Moments of a positive wave function for a particle on the 3-sphere

(a) A particle on the unit 3-sphere has H = −∇² + V with V = −cos θ (ħ²/2m = 1), where θ is the angle from a pole. E₀ is its lowest energy. Enclose E₀ by the method of Handy and Bessis, with no trial state.
(b) As in (a), with V = −4 cos θ.

Bounds are rounded outwards (lower ones down, upper ones up). Gaps and percentages come from the rounded numbers as printed.

(a) The ground state has no node, so work among functions of θ alone. Here ∇²ψ = ψ″ + 2ψ′ cot θ, with weight sin²θ. With c = cos θ ∈ [−1, 1], V = −c.

The lowest eigenfunction ψ is positive, so μₙ = (cⁿ, ψ) are moments of a positive measure; set μ₀ = 1. Moving H onto the test function gives Eμₙ = (Hcⁿ, ψ), which fixes each next moment.

Eμ₀ = −μ₁ gives μ₁ = −E. As 1 − c ≥ 0, μ₀ − μ₁ ≥ 0, that is E ≥ −1. As c + 1 ≥ 0, μ₀ + μ₁ ≥ 0, that is E ≤ 1.

Eμ₁ = 3μ₁ − μ₂ gives μ₂ = E² − 3E. As (c + 1)(1 − c) ≥ 0, μ₀ − μ₂ ≥ 0, that is −E² + 3E + 1 ≥ 0. Its real zeros are near −0.3028 and 3.30. It is negative on [−1, −0.31], so E₀ > −0.31. By Cauchy–Schwarz, μ₀μ₂ − μ₁² ≥ 0, that is E ≤ 0.

Eμ₂ = −2μ₀ + 8μ₂ − μ₃ gives μ₃ = −E³ + 11E² − 24E − 2. By Cauchy–Schwarz with weight 1 − c, (μ₀ − μ₁)(μ₂ − μ₃) − (μ₁ − μ₂)² ≥ 0, that is −5E³ + 7E² + 23E + 2 ≥ 0. Its real zeros are near −1.50, −0.089553 and 2.99. It is negative on [−0.31, −0.0896], so E₀ > −0.0896. By Cauchy–Schwarz with weight 1 + c, (μ₀ + μ₁)(μ₂ + μ₃) − (μ₁ + μ₂)² ≥ 0, that is −5E³ + 23E² − 25E − 2 ≥ 0. Its real zeros are near −0.074773, 2.00 and 2.67. It is negative on [−0.0747, 0], so E₀ < −0.0747.

Eμ₃ = −6μ₁ + 15μ₃ − μ₄ gives μ₄ = E⁴ − 26E³ + 189E² − 352E − 30. By Cauchy–Schwarz with weight 1 − c², (μ₀ − μ₂)(μ₂ − μ₄) − (μ₁ − μ₃)² ≥ 0, that is −7E⁵ + 98E⁴ − 385E³ + 344E² + 347E + 26 ≥ 0. Its real zeros are near −0.520, −0.082268, 3.02, 3.61 and 7.97. It is negative on [−0.0896, −0.0823], so E₀ > −0.0823. By Cauchy–Schwarz with weight c², μ₂μ₄ − μ₃² ≥ 0, that is −7E⁵ + 98E⁴ − 395E³ + 494E² − 6E − 4 ≥ 0. Its real zeros are near −0.081622, 0.101, 2.80, 3.06 and 8.12. It is negative on [−0.0816, −0.0747], so E₀ < −0.0816.

So −0.08230 ≤ E₀ ≤ −0.08160, a gap of 0.076% of the zero-point energy (0.918). Numerically (uncertified) E₀ ≈ −0.081942. On the same scale the lower bounds −1.00000, −0.31000, −0.08960 and −0.08230 miss it by 100%, 25%, 0.83% and 0.039%, and the upper bounds 1.00000, 0.00000, −0.07470 and −0.08160 by 118%, 8.9%, 0.79% and 0.037%.

(b) With c = cos θ ∈ [−1, 1], V = −4c.

Eμ₀ = −4μ₁ gives μ₁ = −E/4. As 1 − c ≥ 0, μ₀ − μ₁ ≥ 0, that is E ≥ −4. As c + 1 ≥ 0, μ₀ + μ₁ ≥ 0, that is E ≤ 4.

Eμ₁ = 3μ₁ − 4μ₂ gives μ₂ = (E² − 3E)/16. As (c + 1)(1 − c) ≥ 0, μ₀ − μ₂ ≥ 0, that is −E² + 3E + 16 ≥ 0. Its real zeros are near −2.772 and 5.77. It is negative on [−4, −2.8], so E₀ > −2.8. By Cauchy–Schwarz, μ₀μ₂ − μ₁² ≥ 0, that is E ≤ 0.

Eμ₂ = −2μ₀ + 8μ₂ − 4μ₃ gives μ₃ = (−E³ + 11E² − 24E − 32)/64. By Cauchy–Schwarz with weight 1 − c, (μ₀ − μ₁)(μ₂ − μ₃) − (μ₁ − μ₂)² ≥ 0, that is −5E³ − 17E² + 80E + 128 ≥ 0. Its real zeros are near −5.47, −1.3634 and 3.43. It is negative on [−2.8, −1.37], so E₀ > −1.37. By Cauchy–Schwarz with weight 1 + c, (μ₀ + μ₁)(μ₂ + μ₃) − (μ₁ + μ₂)² ≥ 0, that is −5E³ + 47E² − 112E − 128 ≥ 0. Its real zero is near −0.8290. It is negative on [−0.82, 0], so E₀ < −0.82.

Eμ₃ = −6μ₁ + 15μ₃ − 4μ₄ gives μ₄ = (E⁴ − 26E³ + 189E² − 232E − 480)/256. By Cauchy–Schwarz with weight 1 − c², (μ₀ − μ₂)(μ₂ − μ₄) − (μ₁ − μ₃)² ≥ 0, that is −7E⁵ + 98E⁴ − 175E³ − 2056E² + 3872E + 6656 ≥ 0. Its real zeros are near −3.92, −1.14113 and 3.23. It is negative on [−1.37, −1.142], so E₀ > −1.142. By Cauchy–Schwarz with weight c², μ₂μ₄ − μ₃² ≥ 0, that is −7E⁵ + 98E⁴ − 335E³ + 344E² − 96E − 1024 ≥ 0. Its real zeros are near −1.06147, 3.76 and 9.45. It is negative on [−1.061, −0.82], so E₀ < −1.061.

Eμ₄ = −12μ₂ + 24μ₄ − 4μ₅ gives μ₅ = (−E⁵ + 50E⁴ − 813E³ + 4576E² − 4512E − 11520)/1024.

Eμ₅ = −20μ₃ + 35μ₅ − 4μ₆ gives μ₆ = (E⁶ − 85E⁵ + 2563E⁴ − 32711E³ + 161152E² − 138720E − 392960)/4096. As (c + 1)³(1 − c)³ ≥ 0, μ₀ − 3μ₂ + 3μ₄ − μ₆ ≥ 0, that is −E⁶ + 85E⁵ − 2515E⁴ + 31463E³ − 152848E² + 129888E + 374016 ≥ 0. Its real zeros are near −1.100832, 3.32, 8.32, 14.8, 22.3 and 37.4. It is negative on [−1.142, −1.1009], so E₀ > −1.1009. As (c + 1)²(1 − c)⁴ ≥ 0, μ₀ − 2μ₁ − μ₂ + 4μ₃ − μ₄ − 2μ₅ + μ₆ ≥ 0, that is E⁶ − 77E⁵ + 2147E⁴ − 26047E³ + 124080E² − 102240E − 297216 ≥ 0. Its real zeros are near −1.093081, 3.25, 8.22, 17.2, 20.3 and 29.1. It is negative on [−1.093, −1.061], so E₀ < −1.093.

So −1.1009 ≤ E₀ ≤ −1.0930, a gap of 0.27% of the zero-point energy (2.90). Numerically (uncertified) E₀ ≈ −1.09734. On the same scale the lower bounds −4.0000, −2.8000, −1.3700, −1.1420 and −1.1009 miss it by 100%, 59%, 9.4%, 1.5% and 0.12%, and the upper bounds 4.0000, 0.0000, −0.8200, −1.0610 and −1.0930 by 176%, 38%, 9.6%, 1.3% and 0.15%.